Seven quantum particles joined as a network of 14 bonds: bounds from springs

Seven distinguishable particles of mass 1 move in the three-dimensional continuum at zero total momentum. They are bonded along 14, 15, 16, 17, 24, 26, 27, 34, 35, 45, 46, 47, 56, 57, and H = Σpᵢ²/2mᵢ + Σ_bonds v(r), with ħ = 1. Bound the ground-state energy E for v = −1/r and v = r^(3/2).

Bounds are rounded outwards (lower ones down, upper ones up), and the constants in their formulas in the safe direction. Percentages come from the printed numbers.

If the kinetic energy is at least Σap², with each p conjugate to its bond, then E is at least the sum of the lowest levels e(a) of ap² + v. The naive split divides each particle's 1/2m equally among its bonds. Any springs kr²/2 on the bonds give a split that wastes nothing: if their ground state has ⟨r²⟩ = (3/2)D on a bond, then a = kD²/2 and p = Σₗ⟨rₗ·r⟩pₗ/⟨r²⟩ (optimized Hall–Post). In the tables D, a and e are rounded down in turn, and sums count each bond of a row. For k = 1 the normal modes' z = ω² solve (z − 4)(z − 7)(z⁴ − 17z³ + 102z² − 252z + 214) = 0, and are 1.89, 3.21, 4, 5.53, 6.37, 7, so Σω = ΣD ≈ 12.69.
bonds | naive a | D | a
14 | 1/8 + 1/12 = 5/24 | 0.842002 | 0.354483
15 | 1/8 + 1/10 = 9/40 | 0.867291 | 0.376096
16, 17 | 1/8 + 1/8 = 1/4 | 0.910007 | 0.414056
24 | 1/6 + 1/12 = 1/4 | 0.911585 | 0.415493
26, 27 | 1/6 + 1/8 = 7/24 | 0.974106 | 0.474441
34 | 1/4 + 1/12 = 1/3 | 1.023556 | 0.523833
35 | 1/4 + 1/10 = 7/20 | 1.037878 | 0.538595
45 | 1/12 + 1/10 = 11/60 | 0.792878 | 0.314327
46, 47 | 1/12 + 1/8 = 5/24 | 0.841078 | 0.353706
56, 57 | 1/10 + 1/8 = 9/40 | 0.881341 | 0.388380

For v = −1/r, scaling gives e(a) = −0.25/a. The best springs obey k ∝ 1/D^(3/2), solved by iteration (0.07 s) and rounded.
bond | naive e | e at k = 1 | tuned k | D | a | e
14 | −1.2000 | −0.7053 | 0.93 | 0.9055 | 0.3812 | −0.6559
15 | −1.1112 | −0.6648 | 0.88 | 0.9410 | 0.3896 | −0.6417
16 (×2) | −1.0000 | −0.6038 | 0.8 | 1.0041 | 0.4032 | −0.6201
24 | −1.0000 | −0.6017 | 0.72 | 1.0711 | 0.4130 | −0.6054
26 (×2) | −0.8572 | −0.5270 | 0.64 | 1.1623 | 0.4323 | −0.5784
34 | −0.7500 | −0.4773 | 0.49 | 1.3872 | 0.4714 | −0.5304
35 | −0.7143 | −0.4642 | 0.48 | 1.4110 | 0.4778 | −0.5233
45 | −1.3637 | −0.7954 | 1 | 0.8631 | 0.3724 | −0.6714
46 (×2) | −1.2000 | −0.7069 | 0.9 | 0.9243 | 0.3844 | −0.6504
56 (×2) | −1.1112 | −0.6437 | 0.83 | 0.9749 | 0.3944 | −0.6339
Summing over bonds gives E ≥ −14.4760 (naive), −8.6715 (k = 1) and −8.5937 (tuned k). Parabolas α + 0.213 kr²/2 that touch v lie above it, so envelope theory gives Σα + (3/2)Σω ≤ −11.4599 + 16.5577 × √0.213, and E ≤ −3.8182. A Gaussian with variances sD has ⟨H⟩ ≤ 4.1395/s − 10.988/√s, so E ≤ −7.2917 at s = 0.568. Write it as exp(−ρ²/4s). Any function of this hyperradius ρ sees at most −0.91989∇² − 44.643/ρ in 18 dimensions, the operator that reproduces those terms, so E ≤ −7.4967.
Thus −8.5937 ≤ E ≤ −7.4967. Relative to the best upper bound, the three splits fall short by 93%, 16% and 15%, and the envelope misses by 49%. Tuning the springs closes 7% of the gap left at k = 1.

For v = r^(3/2), scaling gives e(a) ≥ 2.70809 a^(3/7). The best springs obey k ∝ 1/D^(1/4), solved by iteration (0.06 s) and rounded.
bond | naive e | e at k = 1 | tuned k | D | a | e
14 | 1.382 | 1.736331 | 0.99 | 0.850789 | 0.358301 | 1.744321
15 | 1.428 | 1.780935 | 0.98 | 0.877704 | 0.377478 | 1.783737
16 (×2) | 1.494 | 1.855861 | 0.97 | 0.922810 | 0.413015 | 1.853860
24 | 1.494 | 1.858619 | 0.96 | 0.929724 | 0.414905 | 1.857491
26 (×2) | 1.597 | 1.967360 | 0.95 | 0.995376 | 0.470617 | 1.960549
34 | 1.691 | 2.052660 | 0.93 | 1.055660 | 0.518204 | 2.043178
35 | 1.726 | 2.077254 | 0.93 | 1.070667 | 0.533042 | 2.068049
45 | 1.308 | 1.649131 | 1 | 0.802476 | 0.321983 | 1.666227
46 (×2) | 1.382 | 1.734699 | 0.98 | 0.852794 | 0.356356 | 1.740257
56 (×2) | 1.428 | 1.805636 | 0.97 | 0.894565 | 0.388119 | 1.805116
Summing over bonds gives E ≥ 20.831 (naive), 25.882042 (k = 1) and 25.882567 (tuned k). Parabolas α + 1.51 kr²/2 that touch v lie above it, so envelope theory gives Σα + (3/2)Σω ≤ 3.811 + 18.695 × √1.51, and E ≤ 26.784. A Gaussian with variances sD has ⟨H⟩ ≤ 4.67375/s + 28.3211 s^(3/4), so E ≤ 25.904 at s = 0.421. Functions of its hyperradius see at most −1.03862∇² + 3.27444 ρ^(3/2) in 18 dimensions, so E ≤ 25.899.
Thus 25.882567 ≤ E ≤ 25.899. Relative to the best upper bound, the three splits fall short by 20%, 0.065% and 0.063%, and the envelope misses by 3.4%. Tuning the springs closes 3% of the gap left at k = 1.